A two-dimensional donor with Rashba coupling, in a Zeeman field

In effective atomic units, H = ½p² + 1.5(σ_xp_y − σ_yp_x) − 2σ_z − 1/r, with Pauli matrices σ. Enclose E, the lowest level with J_z = L_z + σ_z/2 = −3/2, in the 2D continuum.

Bounds, including intermediate ones, are rounded outwards (lower ones down, upper ones up), and each ε up to which W ≥ 0 is proved is rounded down. Gaps and percentages come from the printed numbers.

Without the attraction, H₀ has the lowest band ½p² − √((1.5p_y)² + (1.5p_x)² + 2²). At its minimum the spin makes an angle with the field whose cosine is 8/9, and the energy is E₀ = −1.5²/2 − 2²/4.5 = −145/72.

Absorbing the coupling into a matrix gauge field costs at most (2.25 + 2.25)/2, so the diamagnetic inequality gives E ≥ −2 − 2.25 − 2 = −6.25. Giving 0.175p² to the attraction puts its lowest level in this sector, n = 3/2, at −(2/9)/0.35. Then the band of H₀ − 0.175p² starts at −1.5²/1.3 − 0.65·2²/4.5 ≥ −2.3086. Together, E ≥ −2.9436. From above, the trial function r e^(−λr) with n, m, spin = 3/2, −1, ↓ has ⟨H⟩ = 0.5λ² − (2/3)λ + 2, and λ = 0.67 gives E ≤ 1.7778.

To prove E ≥ ε, show that H − ε has no negative eigenvalue. For a share t of the kinetic energy, write H − ε = [t(p² + λ²)/2 − 1/r] + W. The bracket is diagonal in the Sturmians, which are Coulomb functions with the common exponent λ and ⟨1/r⟩ = 1. Its entries are tλn − 1, with n = radial nodes + |m| + ½, so only the first few are negative. If W ≥ 0, then W ≥ WP(PWP)⁻¹PW for any projector P (Aronszajn), and with P on a few Sturmians that leaves a finite matrix. For one function φ, with w = ⟨s, Wφ⟩ on each Sturmian s, the determinant changes sign, so that one negative eigenvalue is lifted, if ⟨φ, Wφ⟩ + Σw²/(tλn − 1) < 0. Sturmians left out of a table have w = 0.

Take t = 0.305, λ = 1.5 and ε = −2.58. Then the band of H₀ − 0.1525p² starts at −1.5²/1.39 − 0.695·2²/4.5 ≥ −2.23649. That is at least ε + tλ²/2 = −2.236875, so W ≥ 0. For the single Sturmian φ with n, m, spin = 3/2, −1, ↓,
  Wφ = [1.56375/r + 1.455 + 1.5(σ_xp_y − σ_yp_x) − 2σ_z]φ.
The table has each operator's element between s and φ at λ = 1. By scaling, w is their sum with the weights 1.455/1.5 = 0.97, 1.5 and −2/1.5 ≈ −1.3333, plus 1.56375 for s = φ.
s (n, m, spin) | overlap | σ_xp_y − σ_yp_x | σ_z | w | tλn − 1 | w²/(tλn − 1)
3/2, −1, ↓ | 3/2 | 0 | −3/2 | 5.019 | −0.31375 | −80.29
5/2, −1, ↓ | −√3/2 | 0 | √3/2 | −1.995 | 0.14375 | 27.69
5/2, −2, ↑ | 0 | −√3 | 0 | −2.598 | 0.14375 | 46.95
The last column and ⟨φ, Wφ⟩ = 5.019 add up to −0.63 < 0. That lifts the bracket's only negative entry, so E ≥ −2.58.

Now P takes all Sturmians with n ≤ N. The upper bound is Rayleigh–Ritz's in the same shells, with its own λ, and both are checked in interval arithmetic.
N | functions | λ | t | lower | upper | gap/binding | seconds, given λ
3/2 | 1 | 1.6 | 0.29 | −2.59 | 1.8 | 9.2 | 0.009
5/2 | 3 | 1.2 | 0.336 | −2.530 | −2.459 | 0.15 | 0.01
7/2 | 5 | 1.6 | 0.253 | −2.4956 | −2.4836 | 0.025 | 0.01
11/2 | 9 | 1.6 | 0.25 | −2.49123 | −2.49044 | 0.0017 | 0.009
15/2 | 13 | 1.6 | 0.25 | −2.4910480 | −2.491020 | 5.9e-5 | 0.009
21/2 | 19 | 1.6 | 0.25 | −2.491041567 | −2.491041470 | 2.0e-7 | 0.009
λ and t are only roughly tuned in each row, so a row can do worse than an earlier bound. The binding energy obeys 0.477152581 ≤ E₀ − E ≤ 0.477152679, and relative gaps use its lower end. The earlier lower bounds fall short of the best upper one by 788% (diamagnetic inequality), 95% (shared kinetic energy) and 19% (one-function projection).

Perturbation theory from −2/9 adds 2 at first order, and −4.5 (|m| = 2) at second order. Its total, −2.722, is below the best lower bound by 48% of the binding energy.

At N = 15/2 and λ = 1.6, a small t leaves more Sturmians with tλn < 1, and a large t makes W ≥ 0 fail sooner:
t | 1/(tλ) | W ≥ 0 is proved up to ε = | lower
0.03 | 20.8 | −2.0605 | none found
0.06 | 10.4 | −2.1092 | none found
0.1 | 6.25 | −2.1780 | −2.49128
0.25 | 2.50 | −2.4867 | −2.4910480
0.5 | 1.25 | −3.3345 | −3.335

The best Ritz function's moments (uncertified), with the first trial's in brackets, are ⟨1/r⟩ ≈ 0.676 (0.447), ⟨r⟩ ≈ 1.79 (2.99), ⟨σ_xp_y − σ_yp_x⟩ ≈ −1.14 (0) and ⟨σ_z⟩ ≈ 0.651 (−1.00). The weights of abs(m) = 1 and 2 are 0.1747 and 0.8253.

Other levels, bounded the same way:
sector | level | lower | upper | level − E ≥ | ≤
J_z = 1/2 | 1 | −5.08134 | −5.08131 | −2.59030 | −2.59026
J_z = −1/2 | 1 | −3.54876 | −3.54875 | −1.05772 | −1.05770
J_z = 3/2 | 1 | −2.74074 | −2.74073 | −0.24970 | −0.24968

Varying the Zeeman field:
Zeeman field | E₀ | binding at least | at most
0 | −1.125 | 0.76621 | 0.76623
1 | −97/72 | 0.65809 | 0.65810
2 | −145/72 | 0.47715 | 0.47716
4 | −4 | 0.17968 | 0.17969
8 | −8 | 0.11157 | 0.11158